Three polarized electrons on a sphere around a monopole

Three polarized electrons move on a continuous sphere of radius R = 1 bohr, pierced evenly by nine flux quanta (all Landau levels, no Zeeman term). In units of R and ħ²/mR², and with kinetic momenta π, H = Σ½πᵢ² + ΣV over three pairs, with V = 1/r along the chord r. E is the lowest level with L = 13/2.

Bounds are rounded outwards (lower ones down, upper ones up). Gaps come from the printed numbers.

Shells l = 9/2, 11/2, 13/2, 15/2, … have energies 2.25, 7.75, 14.25, 21.75, … This symmetry first occurs in the configuration (9/2)³, and has 1, 4, 5, 5, 1, 10, 4, … multiplets at kinetic energies 6.75, 12.25, 17.75, 18.75, 23.25, 24.25, 26.25, … So r ≤ 2 gives E ≥ 6.75 + 3 × 0.5 = 8.25.

In Legendre polynomials 1/r = ΣPₖ and r = 4/3 − (4/5)P₁ − (4/21)P₂ − (4/45)P₃ − (4/77)P₄ − … By exchange symmetry and angular momentum J, that state and the first of some other symmetries have these numbers of pairs.
pair | J | ⟨1/r⟩ = ⟨P₀⟩ + ⟨P₁⟩ + … | ⟨r⟩ | L = 13/2 | L = 11/2 | L = 15/2 | L = 7/2
(9/2)², antisymmetric | 2 | 1 − 87/121 + 43/121 − 161/1573 + 3/1573 + … = 1932/3553 | 1.8495 | 10/11 | 17/33 | 0 | 52/33
(9/2)², antisymmetric | 4 | 1 − 59/121 + 1/121 + 2429/20449 − 1051/20449 + … ≈ 0.59232 | 1.7138 | 27/143 | 170/143 | 57/143 | 60/143
(9/2)², antisymmetric | 6 | 1 − 15/121 − 32/121 + 1120/20449 + 984/20449 + … ≈ 0.70436 | 1.4758 | 17/22 | 56/165 | 21/11 | 1/165
(9/2)², antisymmetric | 8 | 1 + 45/121 − 12/121 − 2940/20449 − 1116/20449 + … ≈ 1.0634 | 1.0707 | 323/286 | 684/715 | 9/13 | 714/715
For L = 13/2, first order is 6.75 + 1 × (0.4943 + 0.1118 + 0.5443 + 1.2010), so E ≤ 9.102. Bazley's V ≥ Π(ΠV⁻¹Π)⁻¹Π, with Π projecting on this configuration, puts 1/⟨r⟩ for ⟨1/r⟩, giving 6.75 + 1 × (0.4915 + 0.1102 + 0.5236 + 1.0548) ≈ 8.930. The untouched levels start at 12.25, so E ≥ 8.930.

Projecting V + c on all products under a kinetic cut leaves the others above cut − 3c. For example 1/(V + 16.8) ≈ 0.0564 − 0.00272P₁ − 0.00241P₂ − 0.00217P₃ − … Against Rayleigh–Ritz there, relative to the Coulomb shift 2.33:
cut | multiplets | c | lower | upper | gap | time
17.75 | 5 | 2.8 | 9.058 | 9.084 | 1.1% | 20 ms
24.25 | 16 | 5 | 9.0689 | 9.0784 | 0.41% | 60 ms
31.75 | 41 | 7.5 | 9.0727 | 9.0768 | 0.18% | 0.11 s
43.75 | 87 | 11.5 | 9.0742 | 9.0763 | 0.090% | 0.24 s
59.75 | 192 | 16.8 | 9.07504 | 9.07601 | 0.042% | 1.9 s
At the last cut c = 0 would give 9.07098. Altogether 9.07504 ≤ E ≤ 9.07601. In the trial state's main configurations, the projected (and trial) state has weight 0.996 (0.996) in (9/2)³ and 0.003 (0.003) in (9/2)²(11/2), and its pairs average P₁ ≈ −0.157 (−0.158), P₂ ≈ −0.0005 (−0.001) and P₃ ≈ −0.073 (−0.073).

The same method encloses those other symmetries' lowest levels.
symmetry | first in | first order | lowest level | against E
L = 11/2 | (9/2)³ | 6.75 + 1 × (0.2801 + 0.7042 + 0.2391 + 1.0173) ≈ 8.991 | [8.9657, 8.9673] | 0.10774 to 0.11031 below
L = 15/2 | (9/2)³ | 6.75 + 1 × (0.2361 + 1.3447 + 0.7362) ≈ 9.067 | [9.04116, 9.04199] | 0.03305 to 0.03485 below
L = 7/2 | (9/2)³ | 6.75 + 1 × (0.8568 + 0.2485 + 0.0043 + 1.0619) ≈ 8.922 | [8.8975, 8.8993] | 0.17574 to 0.17851 below